Si–H stretches of iododisilane with 2 quanta

In iododisilane (SMILES [SiH3][SiH2]I), take 2 Si–H bonds that share their Si atom, namely those of the SiH₂ group, and no other motion. With Δrᵢ a bond's extension and Morse parameters a = 1.48 Å⁻¹, let xᵢ = aᵢΔrᵢ ∈ ℝ, pᵢ = −i∂/∂xᵢ and yᵢ = 1 − exp(−xᵢ). Masses, angles and B3LYP/def2-SVP force constants, rounded, give in cm⁻¹

H = 38(p₁² + p₂²) − 0.85p₁p₂ + 32700(y₁² + y₂²) + 410y₁y₂.

With eigenvalues E₀ ≤ E₁ ≤ … counted by multiplicity, enclose the cluster E₃ to E₅, in which the bonds share 2 quanta. All claims are about this model, not about experiment.

Bounds, including derived ones and the highest Ritz value, are rounded outwards (lower ones down, upper ones up), and the fraction paid for each cross term is rounded up. Percentages come from the printed numbers.

Uncoupled, the Morse levels are 2229.439(v + ½) − 38(v + ½)². In products of those states the cluster's diagonal energies are 6441.9 for |20⟩, |02⟩; 6518.4 for |11⟩. Moving one quantum gives elements such as ⟨20|H|11⟩ = −7.2; for harmonic bonds 1 and 2 with a single quantum it would be −0.425·29.33 + 205/29.33 = −5.5, where 29.33 is √(32700/38). The eigenvalues of this block are the usual local-mode estimate, and are not bounds.

To count levels, pay for each cross term out of its two squares (2|ab| ≤ a² + b²). That leaves 0.988 of the pᵢ² terms and 0.993 of the yᵢ² terms, so H is at least a sum of Morse oscillators with levels 2208.253(v + ½) − 37.544(v + ½)². It gives E₃ ≥ 6380.7, which is 59.5 too low. But it has just 6 states with at most 2 quanta, and the lowest of the others, |03⟩, proves E₆ ≥ 8363.7.

That is 1844 above the highest Ritz value in those 6 products, 6519.79, so Temple's inequality, with that Ritz vector's variance, gives E₅ ≥ 6519.03. For the other levels it would divide by spacings inside the cluster. Lehmann's method needs only the outer gap: if (H − λ)(H − 8363.7) is negative on a j-dimensional space, then E_(6−j) > λ. The table gives the distance between Lehmann's and Ritz's bounds before rounding (but with their floating-point margins), for three levels and for the widest in the cluster, which is also given relative to the cluster's spread of 79.3.

quanta in the basis | functions | E₀ | E₃ | E₅ | widest | widest/spread | time
≤ 2 | 6 | 0.0041 | 0.55 | 0.75 | 0.75 | 0.95% | 20 ms
≤ 4 | 15 | 1.8×10⁻⁵ | 0.065 | 0.068 | 0.068 | 0.086% | 20 ms
≤ 6 | 28 | 1.9×10⁻⁷ | 0.00069 | 0.00057 | 0.00069 | 0.00087% | 30 ms
≤ 8 | 45 | 2.7×10⁻⁸ | 1.0×10⁻⁵ | 8.1×10⁻⁶ | 1.0×10⁻⁵ | 1.3×10⁻⁵% | 30 ms

The best enclosures are 2210.47479 ≤ E₀ ≤ 2210.47480 and the following. The last column is the Ritz state's weight on products with all quanta in one bond, uncertified.

level | enclosure | block's eigenvalue | which is | weight
E₃ | [6440.17518, 6440.17520] | 6440.424 | too high | 0.98
E₄ | [6441.84324, 6441.84326] | 6442.091 | too high | 1.00
E₅ | [6519.45784, 6519.45786] | 6519.703 | too high | 0.02

The same calculation encloses the lower clusters. The lowest 2 levels of a cluster span [10.401, 10.402] with 1 quantum and [1.6680, 1.6681] with 2. So for these Si–H bonds the span provably shrinks from 1 to 2 quanta.

Gaps and ratios use the printed bounds unless stated. Intermediate decimals and uncertified values are each rounded from full precision.